One hole at infinite repulsion on a graph of seven sites and ten bonds

Six electrons, at most one to a site, move with the hopping T for each spin, whose one-particle matrix is also called T. For this Hamiltonian H, enclose the lowest eigenvalue E₀, and compare it with the fully polarized states, for
  (a) T = −(c₁†c₂ + c₂†c₃ + 3c₂†c₄ + c₃†c₅ + c₃†c₆ + c₄†c₅ + c₄†c₆ + c₄†c₇ + c₅†c₆ + 3c₆†c₇ + h.c.)
  (b) T = −(3c₁†c₂ + c₂†c₃ + c₂†c₄ + c₃†c₅ + 3c₃†c₆ + c₄†c₅ + c₄†c₆ + 3c₄†c₇ + c₅†c₆ + c₆†c₇ + h.c.)
  (c) T = −(c₁†c₂ + c₂†c₃ + 3c₂†c₄ + c₃†c₅ + c₃†c₆ + 3c₄†c₅ + 2c₄†c₆ + 2c₄†c₇ + 3c₅†c₆ + 2c₆†c₇ + h.c.)

Bounds are rounded outwards (lower ones down, upper ones up). Percentages come from the rounded numbers as printed.

(a) Split a state by the hole's site. Each hop maps one part unitarily onto another, so by Cauchy–Schwarz the energy is at least that of one particle whose amplitudes are the parts' norms, with every hopping negative (Nagaoka). For a positive vector, the least ratio of image to vector bounds that matrix from below. The negative hoppings map (4, 18, 11, 23, 12, 22, 19) to (−18, −84, −52, −107, −56, −103, −89), so E₀ ≥ −52/11 ≥ −4.7273.

Among polarized electrons the hole moves with −T. For the hole's amplitudes x in a polarized state, xᵀ(4 − T)x = (1/4)(4x₁ + x₂)² + (1/4)(x₄ + 3x₆ + 4x₇)² + (1/60)(15x₂ + 4x₃ + 12x₄)² + (1/4)(x₃ + x₄ + 4x₅ + x₆)² + (3/8)(x₃ + 2x₆)² + (1/440)(−21x₃ + 22x₄)² + (139/66)x₃², so no polarized state lies below −4.

Pair the electrons instead, in singlets (i,j) = (c†ᵢ↑c†ⱼ↓ + c†ⱼ↑c†ᵢ↓)/√2, and add up one pairing for each site of the hole:
hole | singlets | amplitude a
1 | (2,5)(3,4)(6,7) | 1
2 | (1,5)(3,4)(6,7) | 5
3 | (1,5)(2,7)(4,6) | −1
4 | (1,5)(2,3)(6,7) | 6
5 | (1,7)(2,3)(4,6) | −1
6 | (1,5)(2,3)(4,7) | 5
7 | (1,5)(2,3)(4,6) | 5
A hop moves one end of a singlet, and each loop of 2k sites by which two pairings differ gives their overlap a factor (−½)ᵏ⁻¹. The hops have the overlaps 1 on 1–2, 2–4, 4–6, 4–7, 6–7; −1/2 on 2–3, 3–5, 3–6, 4–5, 5–6. So ⟨H⟩ = −2Σ |Tᵢⱼ|·overlap·aᵢaⱼ/Σ aᵢ² = −2(5 + 5/2 + 90 − 1/2 + 5/2 + 3 + 30 + 30 + 5/2 + 75)/114 = −80/19 ≤ −4.2105, and no ground state is fully polarized.

Hence −4.7273 ≤ E₀ ≤ −4.2105, a gap of 12% of the trial energy's depth below the spectrum's mean (at 0). Numerically (uncertified) E₀ ≈ −4.3970, so the lower bound has 64% of the slack.

(b) The negative hoppings map (8, 13, 18, 20, 12, 21, 17) to (−39, −62, −88, −97, −59, −103, −81), so E₀ ≥ −59/12 ≥ −4.9167.

For the hole's amplitudes x in a polarized state, xᵀ(4 − T)x = (1/4)(4x₁ + 3x₂)² + (1/4)(3x₄ + x₆ + 4x₇)² + (1/28)(7x₂ + 4x₃ + 4x₄)² + (1/4)(x₃ + x₄ + 4x₅ + x₆)² + (1/56)(11x₃ + 14x₆)² + (1/728)(−23x₃ + 26x₄)² + (53/182)x₃², so no polarized state lies below −4.

Pair the electrons instead:
hole | singlets | amplitude a
1 | (2,4)(3,5)(6,7) | 2
2 | (1,4)(3,5)(6,7) | 3
3 | (1,2)(4,7)(5,6) | 4
4 | (1,2)(3,5)(6,7) | 5
5 | (1,2)(3,7)(4,6) | −2
6 | (1,2)(3,5)(4,7) | 5
7 | (1,2)(3,5)(4,6) | 5
The hops have the overlaps 1 on 1–2, 2–4, 3–6, 4–6, 4–7, 6–7; 1/4 on 2–3; −1/2 on 3–5, 4–5, 5–6. So ⟨H⟩ = −2(18 + 3 + 15 + 4 + 60 + 5 + 25 + 75 + 5 + 25)/108 = −235/54 ≤ −4.3518, and no ground state is fully polarized.

Hence −4.9167 ≤ E₀ ≤ −4.3518, a gap of 13% of the trial energy's depth below the spectrum's mean (at 0). Numerically E₀ ≈ −4.5560, so the lower bound has 64% of the slack.

(c) The negative hoppings map (2, 12, 8, 24, 21, 21, 13) to (−12, −82, −54, −167, −143, −145, −90), so E₀ ≥ −167/24 ≥ −6.9584.

For the hole's amplitudes x in a polarized state, xᵀ(5 − T)x = (1/5)(5x₁ + x₂)² + (1/5)(2x₄ + 2x₆ + 5x₇)² + (1/120)(24x₂ + 5x₃ + 15x₄)² + (1/5)(x₃ + 3x₄ + 5x₅ + 3x₆)² + (1/60)(2x₃ − 3x₄ + 12x₆)² + (3/8)(−3x₃ + x₄)² + (23/20)x₃², so no polarized state lies below −5.

Pair the electrons instead:
hole | singlets | amplitude a
1 | (2,3)(4,7)(5,6) | 0
2 | (1,3)(4,7)(5,6) | 3
3 | (1,4)(2,7)(5,6) | −1
4 | (1,3)(2,7)(5,6) | 6
5 | (1,3)(2,7)(4,6) | 5
6 | (1,3)(2,7)(4,5) | 5
7 | (1,3)(2,5)(4,6) | −2
The hops have the overlaps 1 on 1–2, 2–4, 4–5, 4–6, 5–6; −1/2 on 2–3, 3–5, 3–6, 4–7, 6–7. So ⟨H⟩ = −2(3/2 + 54 + 5/2 + 5/2 + 90 + 60 + 12 + 75 + 10)/100 = −6.15, and no ground state is fully polarized.

Hence −6.9584 ≤ E₀ ≤ −6.15, a gap of 13% of the trial energy's depth below the spectrum's mean (at 0). Numerically E₀ ≈ −6.3157, so the lower bound has 80% of the slack.